Three-index conditions on a few orbitals: doublet CrN, (9e, 9o)

The bond length is set to 1.51 Å. H is the Coulomb Hamiltonian of 9 electrons in the 9 natural orbitals of a ²A₂ CASSCF/def2-TZVP solution, with 11 inner orbitals (7 a₁, 2 b₁, 2 b₂) kept full. This finite model is defined by its integrals in double precision, and its lower bounds say nothing about the continuum.

Orbitals (C2v labels; main atomic weights):
1 (a₁): σ; N 2p 54%, Cr 3d 44%
2 (b₁), 3 (b₂): π; N 2p 60%, Cr 3d 39%
4 (a₁): Cr 4sσ
5 (a₁), 6 (a₂): Cr 3dδ
7 (b₁), 8 (b₂): π*; Cr 3d 59%, N 2p 39%
9 (a₁): σ*; Cr 3d 47%, N 2p 42%

The determinant Φ with occupations |222120000⟩ and unpaired spins up lies at −1097.4854 hartree. E is H's lowest doublet eigenvalue, in millihartree (mEh) from there, and −E will be called the correlation energy. On which orbitals must T1 and T2′ be imposed to mend the DQG lower bound?

Energy bounds are rounded outwards (lower ones down, upper ones up). The gaps and percentages that follow come from the printed numbers.

⟨H⟩ is linear in the one- and two-electron density matrices (the moments), so its minimum under conditions that every state obeys is a lower bound, here certified in interval arithmetic. The minimizing moments are called the optimum. With annihilators a, occupations n = a†a and their total N, ⟨B†B⟩ ≥ 0 for any linear combination B of monomials aa (D), a†a† (Q) or a†a (G). For aaa (T1) or a†aa (T2), the three-electron terms cancel in ⟨B†B + BB†⟩ ≥ 0. T2′ is ⟨B†B + CC†⟩ ≥ 0, where C is of type a†aa and B adds single annihilators to it. With S_z = S = 1/2, the sum rules are ⟨X(N↑ − 5)⟩ = ⟨X(N↓ − 4)⟩ = ⟨XS₊⟩ = 0 for X = 1 or a†a.

Full CI (2,196 ²A₂ functions) gives a state Ψ with the leading weights |222111000⟩ 0.805, |211111110⟩ 0.022, |112111101⟩ 0.022, |121111011⟩ 0.022, |202111200⟩ 0.019, |220111020⟩ 0.019 and occupations 1.883, 1.871, 1.871, 1.001, 0.999, 0.999, 0.130, 0.130, 0.115. By symmetry Φ has no weight in it, so the correlation energy here includes a change of configuration. Another doublet lies only about 36 mEh higher, so an optimum may resemble a mixture of states more than Ψ. Ψ proves E ≤ −295.96 and is numerically exact, so a lower bound's gap to that is its own slack. DQG gives E ≥ −330.9 in 1.8 s, a gap of 34.94 mEh, or 12% of the correlation energy.

Restricted to k orbitals, T1 and T2′ are matrices with one row for each operator, or C(2k,3) + 2k C(2k,2) + 2k rows. The DQG optimum, with (uncertified) occupations 1.860, 1.840, 1.840, 1.014, 0.992, 0.992, 0.161, 0.161, 0.140, violates them by over 10⁻⁵ on 18 of the 36 pairs, 75 of the 84 triples and 126 of the 126 quadruples of orbitals. An eigenvalue is the least value of a condition's mean square over B with coefficients of norm 1. Each line below adds the conditions on one of the most violated sets to DQG, or on all sets of a size at once, as separate matrices.
orbitals | rows | lowest eigenvalue | E ≥ | DQG gap closed
{5,8} | 32 | −0.0051 | −330.9 | 0%
{6,7} | 32 | −0.0051 | −330.9 | 0%
{1,5,9} | 116 | −0.025 | −330.2 | 2.0%
{1,6,9} | 116 | −0.025 | −330.2 | 2.0%
{1,4,9} | 116 | −0.019 | −330.3 | 1.7%
{1,4,5,9} | 288 | −0.032 | −329.8 | 3.1%
{1,4,6,9} | 288 | −0.032 | −329.8 | 3.1%
{1,5,6,9} | 288 | −0.026 | −329.3 | 4.6%
{1,2,5,9} | 288 | −0.026 | −330.0 | 2.6%
all pairs | 1152 | – | −330.8 | 0.3%

Now grow the best of those quadruples, 1 [σ], 5, 6 [Cr 3dδ] and 9 [σ*], by adding each time the orbital that exposes the lowest eigenvalue. The DQG optimum violates T1 on the set. Take B₁ = a₉↓a₉↑a₅↑ and B₂ = a₉↑a₅↓a₁↑ (braces are anticommutators).
rounded mean of | Ψ | DQG
{B₁†, B₁} = n₅↑n₉↑n₉↓ + (1−n₅↑)(1−n₉↑)(1−n₉↓) = 1 − n₅↑ − n₉↑ − n₉↓ + n₅↑n₉↑ + n₅↑n₉↓ + n₉↑n₉↓ | 0.178 | 0.155
{B₂†, B₂} = n₁↑n₅↓n₉↑ + (1−n₁↑)(1−n₅↓)(1−n₉↑) | 0.011 | −0.003
{B₁†, B₂} = −[n₉↑ + (1−n₉↑)]a†₅↑a†₉↓a₅↓a₁↑ = −a†₅↑a†₉↓a₅↓a₁↑ | 0.030 | 0.042
The last column's −0.003 for B₂ is already impossible, and the cross term makes it worse. For B = B₁ − 3B₂, ⟨B†B + BB†⟩ = 0.155 − 9×0.003 − 6×0.042 = −0.124, against 0.097 in Ψ.
The DQG optimum violates T2′ on the set. Take B₁ = a†₅↓a₉↓a₉↑ and B₂ = a†₅↑a₉↑a₁↑.
rounded mean of | Ψ | DQG
{B₁†, B₁} = (1−n₅↓)n₉↑n₉↓ + n₅↓(1−n₉↑)(1−n₉↓) = n₅↓ − n₅↓n₉↑ − n₅↓n₉↓ + n₉↑n₉↓ | 0.178 | 0.157
{B₂†, B₂} = n₁↑(1−n₅↑)n₉↑ + (1−n₁↑)n₅↑(1−n₉↑) | 0.011 | −0.003
{B₁†, B₂} = −[n₉↑ + (1−n₉↑)]a†₅↑a†₉↓a₅↓a₁↑ = −a†₅↑a†₉↓a₅↓a₁↑ | 0.030 | 0.042
The last column's −0.003 for B₂ is already impossible, and the cross term makes it worse. For B = B₁ − 3B₂, ⟨B†B + BB†⟩ = 0.157 − 9×0.003 − 6×0.042 = −0.122, against 0.097 in Ψ. With 288 rows on {1,5,6,9} (2.3 s), E ≥ −329.3: 4.6% of the DQG gap is closed.

Adding orbital 2, 3, 4, 7 or 8 would expose an eigenvalue of −0.0084, −0.0084, −0.022, −0.0089 or −0.0089, so 4 [Cr 4sσ] is next. The previous optimum violates T1 on the enlarged set. Take B₁ = a₄↓a₄↑a₁↑ and B₂ = a₅↓a₅↑a₄↑.
rounded mean of | Ψ | optimum
{B₁†, B₁} = n₁↑n₄↑n₄↓ + (1−n₁↑)(1−n₄↑)(1−n₄↓) = 1 − n₁↑ − n₄↑ − n₄↓ + n₁↑n₄↑ + n₁↑n₄↓ + n₄↑n₄↓ | 0.000 | 0.002
{B₂†, B₂} = n₄↑n₅↑n₅↓ + (1−n₄↑)(1−n₅↑)(1−n₅↓) | 0.001 | −0.001
{B₁†, B₂} = −[n₄↑ + (1−n₄↑)]a†₁↑a†₄↓a₅↓a₅↑ = −a†₁↑a†₄↓a₅↓a₅↑ | 0.000 | −0.007
The last column's −0.001 for B₂ is already impossible, and the cross term makes it worse. For B = B₁ + B₂, ⟨B†B + BB†⟩ = 0.002 − 0.001 − 2×0.007 = −0.013, against 0.001 in Ψ.
The previous optimum violates T2′ on the enlarged set. Take B₁ = a†₄↑a₉↓a₉↑ and B₂ = a†₄↓a₉↓a₁↓.
rounded mean of | Ψ | optimum
{B₁†, B₁} = (1−n₄↑)n₉↑n₉↓ + n₄↑(1−n₉↑)(1−n₉↓) = n₄↑ − n₄↑n₉↑ − n₄↑n₉↓ + n₉↑n₉↓ | 0.319 | 0.310
{B₂†, B₂} = n₁↓(1−n₄↓)n₉↓ + (1−n₁↓)n₄↓(1−n₉↓) | 0.010 | −0.001
{B₁†, B₂} = [n₉↓ + (1−n₉↓)]a†₄↓a†₉↑a₄↑a₁↓ = a†₄↓a†₉↑a₄↑a₁↓ | 0.045 | 0.046
The last column's −0.001 for B₂ is already impossible, and the cross term makes it worse. For B = B₁ − 5B₂, ⟨B†B + BB†⟩ = 0.310 − 25×0.001 − 10×0.046 = −0.175, against 0.119 in Ψ. With 580 rows on {1,4,5,6,9} (2.4 s), E ≥ −328.4: 7.2% of the DQG gap is closed.

Adding orbital 2, 3, 7 or 8 would expose an eigenvalue of −0.0088, −0.0088, −0.0091 or −0.0091, so 7 [π*] is next. The previous optimum violates T1 on the enlarged set. For B = a₇↑a₆↓a₆↑, {B†, B} = n₆↑n₆↓n₇↑ + (1−n₆↑)(1−n₆↓)(1−n₇↑) = 1 − n₆↑ − n₆↓ − n₇↑ + n₆↑n₆↓ + n₆↑n₇↑ + n₆↓n₇↑ has the mean 0.001 in Ψ, but −0.006 in that optimum.
The previous optimum violates T2′ on the enlarged set. For B = a†₇↑a₄↓a₄↑, {B†, B} = n₄↑n₄↓(1−n₇↑) + (1−n₄↑)(1−n₄↓)n₇↑ = n₇↑ + n₄↑n₄↓ − n₄↑n₇↑ − n₄↓n₇↑ has the mean 0.001 in Ψ, but −0.005 in that optimum. With 1,024 rows on {1,4,5,6,7,9} (3.0 s), E ≥ −327.8: 8.9% of the DQG gap is closed.

Adding orbital 2, 3 or 8 would expose an eigenvalue of −0.028, −0.019 or −0.018, so 2 [π] is next. With 1,652 rows on {1,2,4,5,6,7,9} (5.0 s), E ≥ −324.8: 17% of the DQG gap is closed.

Adding orbital 3 or 8 would expose an eigenvalue of −0.028 or −0.035, so 8 [π*] is next. With 2,496 rows on {1,2,4,5,6,7,8,9} (10 s), E ≥ −319.4: 33% of the DQG gap is closed.

Orbital 3 [π] comes last. With 3,588 rows on {1,2,3,4,5,6,7,8,9} (23 s), E ≥ −301.73: 83% of the DQG gap is closed, and 5.77 mEh (1.9% of the correlation energy) is left.